The best shape of cluster for the spinless t–V model on the stacked kagome lattice at n = 1/3

Spinless fermions move on an infinite three-dimensional lattice with sites A, B and C in each cell. Each cell's bonds, with the far end's cell offset in brackets, are of two types:
  α: A–B, A–C, B–C, B–A(1,0,0), C–A(0,1,0), B–C(1,−1,0), with t = 1, V = 1.5
  β (between layers): A–A(0,0,1), B–B(0,0,1), C–C(0,0,1), with t = 0.25, V = 0.38
Each site has six bonds.

  H = Σ_bonds [−t T_ij + V n_i n_j],

with T_ij = c†_i c_j + h.c. and n_i = c†_i c_i. There are n = 1/3 fermions per site, or 1 per cell, and e is the ground-state energy per site.

Which of these clusters of eight sites gives the highest lower bound on e? Sites are named by position, so B100 is site B of cell (1,0,0).
  (a) B010 A011 B011 C011 B012 B013 B014 C101
  (b) A010 B010 C010 B011 A100 C100 A111 A112
  (c) A000 B000 C000 A001 B001 A002 C002 A003
  (d) A010 B010 A011 B011 C011 A012 A101 C101
  (e) A011 B011 C100 A101 B101 C101 C102 A111
  (f) A010 B010 C010 C011 A021 B021 C100 A110
  (g) A011 B011 C011 C100 C101 A111 B111 C111
  (h) A010 B010 C010 B011 A100 B100 C100 A110
  (i) A010 B010 C010 A011 B011 C011 C100 A110

Bounds are rounded outwards (lower ones down, upper ones up). Gaps come from the printed numbers.

Averaging a ground state over the lattice's symmetries keeps its energy and gives equivalent terms equal means. All sites are equivalent. So if a cluster operator h has the same total coefficient, for each type of term, as one cell of H − μ Σ n_i, then 3e − μ = ⟨h⟩, which is at least the lowest level λ of h over all sectors of particle number. Each bound has its own best μ, and a cluster's means refer to a mixture of the lowest states of h with the right density. A cell has six α bonds and three β bonds, so with the sites numbered as listed, equal weights are:
cluster | bonds | shape | weight of a bond (α, β) | of a site
(a) | α 23 24 34 38, β 13 35 56 67 | triangle, five dangling sites | 3/2, 3/4 | 3/8
(b) | α 12 13 23 26 47 56, β 24 78 | triangle, five dangling sites | 1, 3/2 | 3/8
(c) | α 12 13 23 45 67, β 14 25 46 68 | triangle, 4-ring, three dangling sites | 6/5, 3/4 | 3/8
(d) | α 12 34 35 45 48 78, β 13 24 36 | triangle, 4-ring, three dangling sites | 1, 1 | 3/8
(e) | α 12 26 28 45 46 56 68, β 36 67 | two triangles, three dangling sites | 6/7, 3/2 | 3/8
(f) | α 12 13 23 27 28 45 56 78, β 34 | two triangles, three dangling sites | 3/4, 3 | 3/8
(g) | α 12 13 23 25 26 56 67 68 78, β 45 | three triangles, one dangling site | 2/3, 3 | 3/8
(h) | α 12 13 23 27 28 56 57 67 78, β 24 | three triangles, one dangling site | 2/3, 3 | 3/8
(i) | α 12 13 23 27 28 45 46 56 78, β 14 25 36 | three triangles, three 4-rings | 2/3, 1 | 3/8

Upper bounds come from trial states. Uncorrelated sites, filled at random, have energy 169/450. A Hartree–Fock state with about equal densities on all sites gives e ≤ −0.6205. Separate rods holding 16/27 of the bonds, in matrix-product states of bond dimension 50, give e ≤ −0.5864. A gap is the distance from a lower bound to −0.6205, relative to the energy 169/450 + 0.6205 ≈ 0.9961 gained over the uncorrelated sites.

Each bound is at its best μ. N lists the particle numbers in one optimal mixture, with uncertified probabilities.
cluster | equal weights | optimized weights | gap | N | seconds
(a) | −1.1482 | −0.9549 | 34% | 2 (0.686), 3 (0.111), 4 (0.108), 5 (0.024), 6 (0.068), others (0.003) | 0.2
(b) | −1.2444 | −0.9540 | 33% | 1 (0.09), 2 (0.29), 3 (0.49), 4 (0.13) | 0.2
(c) | −1.4462 | −1.2971 | 68% | 1 (0.03), 2 (0.47), 3 (0.31), 4 (0.19) | 0.3
(d) | −1.2099 | −0.9505 | 33% | 1 (0.08), 2 (0.37), 3 (0.34), 4 (0.21) | 0.3
(e) | −0.9945 | −0.7789 | 16% | 1 (0.10), 2 (0.57), 4 (0.22), 5 (0.11) | 0.2
(f) | −1.1133 | −0.9077 | 29% | 2 (0.44), 3 (0.46), 4 (0.10) | 0.2
(g) | −1.0748 | −0.8768 | 26% | 2 (0.44), 3 (0.45), 4 (0.11) | 0.3
(h) | −0.9891 | −0.7865 | 17% | 2 (0.684), 3 (0.014), 4 (0.252), 5 (0.050) | 0.3
(i) | −1.0608 | −0.7908 | 17% | 1 (0.01), 2 (0.50), 3 (0.30), 4 (0.19) | 0.2

Cluster (e) is best after optimization, while with equal weights (h) is best. More bonds do not settle it: (i) has 12, against 9 in (e). Reweighting helps (b) most, by 0.2904.

The weights of (c), at μ = 1.08, round to
  h = −2.18 T_12 − 1.63 T_13 − 1.64 T_23 − 0.55 T_45 − 0.37 T_14 − 0.38 T_25 − 1.9 n_1 n_2 + 5.88 n_1 n_3 + 5.87 n_2 n_3 − 0.85 n_4 n_5 + 0.57 n_1 n_4 + 0.57 n_2 n_5 − 1.2 n_1 − 1.19 n_2 − 1.55 n_3 + 0.35 n_4 + 0.35 n_5.
With 0, 1, 2, … fermions the lowest levels are about 0.00, −4.968, −4.975, −4.975, −4.975, −4.975, −4.969, −3.86, 6.90. The proved minimum gives e ≥ [−4.9747 + 1.08]/3 ≥ −1.2983. A separate certificate, not shown, has less rounded coefficients, and its own minimum over all particle numbers gives −1.2971.

The weights of (h), at μ = 0.96, round to
  h = −2.68(T_12 + T_23)/2 + 0.05 T_13 − 1.62 T_27 − 1.39 T_28 + 0.05 T_56 − 0.39(T_57 + T_67)/2 − 0.02 T_78 − 0.75 T_24 + 3.61(n_1 n_2 + n_2 n_3)/2 + 0.42 n_1 n_3 + 2.28 n_2 n_7 + 1.4 n_2 n_8 + 0.01 n_5 n_6 + 0.54(n_5 n_7 + n_6 n_7)/2 + 0.74 n_7 n_8 + 1.14 n_2 n_4 − 1.33(n_1 + n_3)/2 + 0.07 n_2 − 0.35 n_4 − 0.03(n_5 + n_6)/2 − 0.56 n_7 − 0.68 n_8.
The levels are about 0.00, −3.24, −3.320, −3.319, −3.325, −3.322, −3.307, −2.38, 7.26. The proved minimum gives e ≥ [−3.3249 + 0.96]/3 = −0.7883. A separate certificate with less rounded coefficients gives −0.7865.

For (e), at μ = 1.01, h is the sum over rows of the coefficient times the average of the operators.
operators | equal share | mean at equal shares (uncertified) | optimized coefficient, rounded
T_ij on α bonds, total −6:
  T_12 | 1/7 | 0.67 | −0.13
  T_26 | 1/7 | 0.32 | −1.49
  T_28 | 1/7 | 0.64 | 0.03
  T_45 | 1/7 | 0.82 | 0.03
  T_46, T_56 | 2/7 | 0.46 | −2.95
  T_68 | 1/7 | 0.31 | −1.49
n_i n_j on α bonds, total 9:
  n_1 n_2 | 1/7 | 0.01 | 0.15
  n_2 n_6 | 1/7 | 0.07 | 2.5
  n_2 n_8 | 1/7 | 0.003 | 0.58
  n_4 n_5 | 1/7 | 0.00 | 0.44
  n_4 n_6, n_5 n_6 | 2/7 | 0.04 | 3.6
  n_6 n_8 | 1/7 | 0.03 | 1.73
n_i, total −3.03:
  n_1 | 1/8 | 0.29 | 0.06
  n_2 | 1/8 | 0.44 | −0.76
  n_3, n_7 | 1/4 | 0.32 | −0.33
  n_4, n_5 | 1/4 | 0.41 | −1.28
  n_6 | 1/8 | 0.24 | 0.01
  n_8 | 1/8 | 0.24 | −0.73
The terms that leave no choice add −0.75(T_36 + T_67)/2 + 1.14(n_3 n_6 + n_6 n_7)/2.
The levels are about 0.00, −3.351, −3.346, −3.332, −3.347, −3.346, −3.309, −2.97, 7.11. The proved minimum gives e ≥ [−3.3514 + 1.01]/3 ≥ −0.7805. A separate certificate with less rounded coefficients gives −0.7789. Equal weights let ⟨T_45⟩ exceed ⟨T_68⟩ by 0.51, and the optimum brings both to about 0.45.

The gap 0.1584 of (e) splits among the terms of H by the difference of their uncertified means:
term | coefficient per site | mean in the bound | in the best trial state | part of the gap
T_ij on α bonds | −2 | 0.4538 | 0.4283 | 0.0510
T_ij on β bonds | −0.25 | 0.0979 | 0.0078 | 0.0225
n_i n_j on α bonds | 3 | 0.0417 | 0.0653 | 0.0708
n_i n_j on β bonds | 0.38 | 0.0739 | 0.1111 | 0.0141

Two shapes can share H, each adding its own λ. Pairing (e) with (h) gives −0.7777 and with (g) −0.7788, and pairing it with (a), (b), (c), (d), (f) or (i) gains nothing at this precision.

Result: −0.7777 ≤ e ≤ −0.6205, a gap of 16%. The lower bound comes from pairing (e) with (h), by a separate certificate that is not shown.

With V tripled, the optimized bounds become (a) −0.7332, (b) −0.7392, (c) −1.2245, (d) −0.7261, (e) −0.5316, (f) −0.6688, (g) −0.6345, (h) −0.5332 and (i) −0.5383, so the lead is unchanged.